Ground-state bootstrap of a Kerr oscillator with one-photon driving

A bosonic mode a has, with no cut-off on the number of quanta,
  H = 0.25a†³a³ − 0.5a†²a² + 3(a† + a) − 0.1(a†³a + a†a³).
Bound its lowest eigenvalue E₀ on both sides.

Bounds, including derived ones, are rounded outwards (lower ones down, upper ones up). Widths and growth factors come from the printed numbers, and keep two significant digits.

Means are taken in a ground state, averaged over complex conjugation, so they are real. The equation of motion is
  [a, H] = 0.75a†²a³ − 0.3a†²a − a†a² − 0.1a³ + 3
For y(m, n) = ⟨a†ᵐaⁿ⟩, stationarity is the recursion
  0.75(m − n) y(m + 2, n + 2) − 0.1(m − 3n) y(m + 2, n) + 0.25(m − n)(3m + 3n − 7) y(m + 1, n + 1) − 0.1(3m − n) y(m, n + 2) + 0.3n(n − 1) y(m + 1, n − 1) + 0.25(m − n)(m² + mn + n² − 5m − 5n + 4) y(m, n) − 0.3m(m − 1) y(m − 1, n + 1) − 3n y(m, n − 1) + 3m y(m − 1, n) + 0.1n(n − 2)(n − 1) y(m, n − 2) − 0.1m(m − 2)(m − 1) y(m − 2, n) = 0
Some of its first cases, as ⟨[O, H]⟩ = 0, are
  O = a: 0.75⟨a†²a³⟩ − 0.1⟨a³⟩ − 1.3⟨a†a²⟩ + 3 = 0
  O = a²: 1.5⟨a†²a⁴⟩ − 0.2⟨a⁴⟩ − 0.5⟨a†a³⟩ − 0.6⟨a†²a²⟩ − ⟨a²⟩ − 0.6⟨a†a⟩ + 6⟨a⟩ = 0
  O = a†a²: 0.75⟨a†³a⁴⟩ + 0.1⟨a†a⁴⟩ − 1.6⟨a†a²⟩ − 3⟨a²⟩ + 6⟨a†a⟩ = 0
  O = a³: 2.25⟨a†²a⁵⟩ − 0.3⟨a⁵⟩ + 1.5⟨a†a⁴⟩ − 0.9⟨a†²a³⟩ − 1.5⟨a³⟩ − 1.8⟨a†a²⟩ + 9⟨a²⟩ − 0.6⟨a⟩ = 0
No operator lowers the ground energy, so ⟨O†[H, O]⟩ ≥ 0:
  O = a: −0.75⟨a†³a³⟩ + 0.4⟨a†a³⟩ + ⟨a†²a²⟩ − 3⟨a⟩ ≥ 0
  O = a†: 0.75⟨a†³a³⟩ − 0.4⟨a†a³⟩ + 1.25⟨a†²a²⟩ − 0.6⟨a²⟩ − 2⟨a†a⟩ + 3⟨a⟩ ≥ 0
  O = a†a: 0.4⟨a†a³⟩ − 3⟨a⟩ ≥ 0
  O = a²: −1.5⟨a†⁴a⁴⟩ + 0.8⟨a†²a⁴⟩ + 0.5⟨a†³a³⟩ + 0.6⟨a†a³⟩ + ⟨a†²a²⟩ − 6⟨a†a²⟩ ≥ 0
  O = a†²: 1.5⟨a†⁴a⁴⟩ − 0.8⟨a†²a⁴⟩ + 11.5⟨a†³a³⟩ − 4.6⟨a†a³⟩ + 14⟨a†²a²⟩ + 6⟨a†a²⟩ − 4.8⟨a²⟩ − 7⟨a†a⟩ + 12⟨a⟩ − 2 ≥ 0

For a short certificate, H equals −12.1 + v†Gv, where the positive pivots of G's Gaussian elimination show that it is a sum of squares:
  v = (a†a², a†a, a, a†, 1), G = [0.25, 0, −0.451, −0.1, 0.412; 0, 0.152, −0.4522, 0.0402, −1.26; −0.451, −0.4522, 2.2979, 0.1, 3.35; −0.1, 0.0402, 0.1, 0.0701, −0.3902; 0.412, −1.26, 3.35, −0.3902, 12.0299], pivots ≈ 0.25, 0.15, 0.14, 0.0084, 0.038
So E₀ ≥ −12.1.

By themselves, squares O†O with O above degree 3 add nothing, since their leading terms can't cancel. They count in the rows that impose both ⟨O†O⟩ ≥ 0 and ⟨O†[H, O]⟩ ≥ 0. The table has the least and greatest ⟨H⟩ that the constraints allow, for all O up to a degree, from exactly checked semidefinite duals. The width between them is relative to 1.59, the best upper bound's gain over the best coherent state, whose energy is about −10.044.

constraints | free moments | lower | upper | width | seconds
squares only | 15 | −11.637937 | none | — | 0.02
both, degree 3 | 17 | −11.637925 | −11.623 | 0.0094 | 0.08
both, degree 4 | 22 | −11.6378529 | −11.637835 | 1.1×10⁻⁵ | 0.1
both, degree 5 | 27 | −11.63785170 | −11.63785169 | 6.3×10⁻⁹ | 0.3

A trial state with 70 oscillator states gives E₀ ≤ −11.63785169. With constraints left out at degree 4, each bound's distance from the opposite end of the best interval, [−11.63785170, −11.63785169], grows by the factor in brackets:

restriction | lower | upper
O above degree 3 only annihilates | −11.637896 (×37) | −11.6337 (×250)
O above degree 3 has at most one creation operator | −11.637875 (×19) | −11.6366 (×75)
⟨O†[H, O]⟩ ≥ 0 only to degree 3, stationarity kept | −11.637863 (×9.3) | −11.63746 (×23)
⟨O†O⟩ only to degree 3 | −11.637870 (×15) | −11.6364 (×87)

With ⟨H⟩ at most the trial state's energy, the constraints bound other means, beside uncertified values.

mean of | certified at degree 4 | an optimum with squares only
a†a | [3.47048, 3.47049] | 3.47
a†²a² | [9.79228, 9.79232] | 9.79
a† + a | [−3.56275, −3.56273] | −3.56
a†² + a² | [5.29856, 5.29858] | 5.30

The best coherent state, rounded to a = −1.7, gives E₀ ≤ −10.012. On the Fock states |2⟩, |3⟩, |4⟩, |5⟩, |6⟩,
  H = [−1, 3√3, −0.4√3, 0, 0; 3√3, −1.5, 6, −0.6√5, 0; −0.4√3, 6, 0, 3√5, −0.4√30; 0, −0.6√5, 3√5, 5, 3√6; 0, 0, −0.4√30, 3√6, 15],
and the vector (−0.58, 1, −0.98, 0.6, −0.25) gives E₀ ≤ −11.19. The ratio ⟨a†²a²⟩/⟨a†a⟩² is in [0.8130, 0.8131], so the number distribution is narrower than Poisson's. The variance of a + a† is in [0.5463, 0.5466], below the vacuum's 1.